Casimir bounds for Cu₁₀ as a triangulated polyhedron with 10 vertices

All 10 sites are Cu²⁺ (s = 1/2). H = Σ J Sᵢ·Sⱼ over 24 bonds (model values, cm⁻¹):
J = 20 on the path 1–2–…–10, 1–6, 1–8, 2–5, 2–6, 2–8, 2–10, 3–5, 3–10, 4–9, 4–10, 5–9, 6–8, 6–9, 7–9, 8–10
Bound E₀, the lowest of its 1024 energies, by splitting H into solvable pieces.

Bounds are rounded outwards (lower ones down, upper ones up). Gaps, the slack and its shares come from the printed numbers.

If H is a sum of pieces, E₀ is at least the sum of their lowest eigenvalues. S(A) sums the spins on the sites A, so S(A)² = Σ s(s+1) + 2Σ Sᵢ·Sⱼ. Two such spins of sizes a and b, coupled to c (written a ⊗ b → c), have S(A)·S(B) = [c(c+1) − a(a+1) − b(b+1)]/2. Images are under the 4 symmetries generated by (5 10)(6 8) and (1 7)(2 9)(3 4).

Minimizing each bond, E₀ ≥ −24×20×(1/2)×(1/2 + 1) = −360. That would need S₂·S(1,3,5,6,8,10) = −6×0.75 = −4.5, below its minimum −2.

A star is a site with some of its neighbours. A linear program shares the couplings among stars:
  10 S₂·S(1,3,5,6,8,10) ≥ −10×(1/2)×(3 + 1) = −20; likewise S₉·S(4…8,10)
  10 S₆·S(1,2,5,7,8,9) ≥ −10×(1/2)×(3 + 1) = −20; likewise S₈·S(1,2,6,7,9,10)
  10 S₅·S(2,3,4,6,9) ≥ −10×(1/2)×(5/2 + 1) = −17.5; likewise S₁₀·S(2,3,4,8,9)
  10 S₃·S(2,4,5,10) ≥ −10×(1/2)×(2 + 1) = −15; likewise S₄·S(3,5,9,10)
  10 S₁·S(2,6,8) ≥ −10×(1/2)×(3/2 + 1) = −12.5; likewise S₇·S(6,8,9)
Pairs in several pieces get their full J: 2×10 = 20 on 1–2, 1–6, 2–3, 2–5, 2–6, 3–4, 3–5, 5–6, 6–8 (and pairs equivalent by symmetry). So E₀ ≥ −2×20 − 2×20 − 2×17.5 − 2×15 − 2×12.5 = −170. No weights do better: ⟨Sᵢ·Sⱼ⟩ = −0.75 on 1–2, 6–8, 7–9; −0.25 on 1–6, 1–8, 2–3, 2–5, 2–6, 2–8, 2–10, 3–4, 4–9, 5–6, 5–9, 6–7, 6–9, 7–8, 8–9, 8–10, 9–10; −0.5 on 3–5, 3–10, 4–5, 4–10 obeys all such inequalities at this energy. But it makes S(1,2,6,8)² = 3 + 2×(−2×0.75 − 4×0.25) = −2, below its minimum 0.

Adding triangles and tetrahedra:
  5 S(1,2,6)² ≥ 5×(1/2)×(3/2) = 3.75; likewise S(1,2,8)², S(6,7,9)² and S(7,8,9)²
  5 S(1,6,8)² ≥ 5×(1/2)×(3/2) = 3.75; likewise S(6,7,8)²
  5 S(2,3,5)² ≥ 5×(1/2)×(3/2) = 3.75; likewise S(2,3,10)², S(4,5,9)² and S(4,9,10)²
  5 S(2,5,6)² ≥ 5×(1/2)×(3/2) = 3.75; likewise S(2,8,10)², S(5,6,9)² and S(8,9,10)²
  5 S(3,4,5)² ≥ 5×(1/2)×(3/2) = 3.75; likewise S(3,4,10)²
Pairs in several pieces get their full J: 2×10 = 20 on 1–2, 1–6, 2–3, 2–5, 2–6, 3–4, 3–5, 5–6, 6–8 (and pairs equivalent by symmetry). Subtract the squares' s(s+1) terms, 240×0.75 = 180. So E₀ ≥ 4×3.75 + 2×3.75 + 4×3.75 + 4×3.75 + 2×3.75 − 180 = −120. Bicliques such as S(2,9)·S(5,6,8,10) gain nothing.

Any state's mean energy bounds E₀ from above. A collinear state with 2, 4, 6, 8 down frustrates 2–6, 2–8, 3–5, 3–10, 5–9, 6–8, 7–9, 9–10 and gives −16×5 + 8×5 = −40. In a coupled state Sᵢ acts as gᵢS(A) (projection theorem), with g = 1 at first. Joining A to B adds the energy K times the product S(A)·S(B), where K = Σ J gᵢgⱼ over the bonds between them:
  Align S(1,7) to 1: g = 1/2.
  Align S(3,9) to 1: g = 1/2.
  Align S(5,10) to 1: g = 1/2.
  Align S(6,8) to 1: g = 1/2, inner bonds 20×0.25 = 5.
  S(1,7) with S(6,8), 1 ⊗ 1 → 0: product (0 − 2 − 2)/2 = −2, K = 4×20×(1/2)×(1/2) = 20, energy −40.
  S₂ with S(5,10), 1/2 ⊗ 1 → 1/2: product (0.75 − 0.75 − 2)/2 = −1, K = 2×20×(1/2) = 20, energy −20; g scales by (0.75 − 1)/0.75 = −1/3 and 4/3.
  S(3,9) with S₄, 1 ⊗ 1/2 → 1/2: product (0.75 − 2 − 0.75)/2 = −1, K = 2×20×(1/2) = 20, energy −20; g scales by (2 − 1)/0.75 = 4/3 and −1/3.
  S(2,5,10) with S(3,4,9), 1/2 ⊗ 1/2 → 0: product (0 − 0.75 − 0.75)/2 = −0.75, K = 3×20×(−1/3)×(2/3) + 4×20×(2/3)×(2/3) = 200/9, energy −50/3.
So E₀ ≤ 5 − 40 − 2×20 − 50/3 = −275/3, with S = 0.

method | certified E₀ | relative gap to −98.188
24 bonds | ≥ −360.000 | 267%
+ 310 stars | ≥ −170.000 | 73%
+ 20 triangles and tetrahedra | ≥ −120.000 | 22%
+ 59 bicliques | ≥ −120.000 | 22%
+ mixtures of S(A)², S(B)², S(A)·S(B) (0.4 s) | ≥ −105.157 | 7.1%
SDP, ⟨O†O⟩ ≥ 0 for O linear in the spins (19 moments, <0.1 s) | ≥ −154.636 | 57%
SDP, O quadratic (211 moments, 0.2 s) | ≥ −100.264 | 2.1%
collinear | ≤ −40.000 | 59%
coupled | ≤ −91.666 | 6.6%
diagonalization (blocks ≤ 90, <0.1 s) | −98.189 to −98.188 | 0

Uncertified ⟨Sᵢ·Sⱼ⟩, averaged over images, in the ground state (coupled state in brackets): −0.253 (0.000) on 1–2, −0.408 (−0.500) on 1–6, −0.230 (−0.167) on 2–3, −0.306 (−0.417) on 2–5, 0.060 (0.000) on 2–6, −0.495 (−0.500) on 3–4, −0.114 (−0.083) on 3–5, −0.278 (0.000) on 5–6, 0.179 (0.250) on 6–8. The last split's slack, −98.188 + 120 = 21.812, divides among its pieces by how far their means in that state (from unrounded correlations) exceed their minima:
piece | mean | minimum | share with images
5 S(2,5,6)² | 6.01 | 3.75 | 41%
5 S(1,2,6)² | 5.24 | 3.75 | 27%
5 S(2,3,5)² | 4.74 | 3.75 | 18%
5 S(1,6,8)² | 4.9 | 3.75 | 11%
5 S(3,4,5)² | 4.02 | 3.75 | 2%
Rounding makes the shares total 99%.

Diagonalization finds S = 0 for the ground state. It puts other total spins, led by 1, above −86.267, so at least 11.921 cm⁻¹ higher.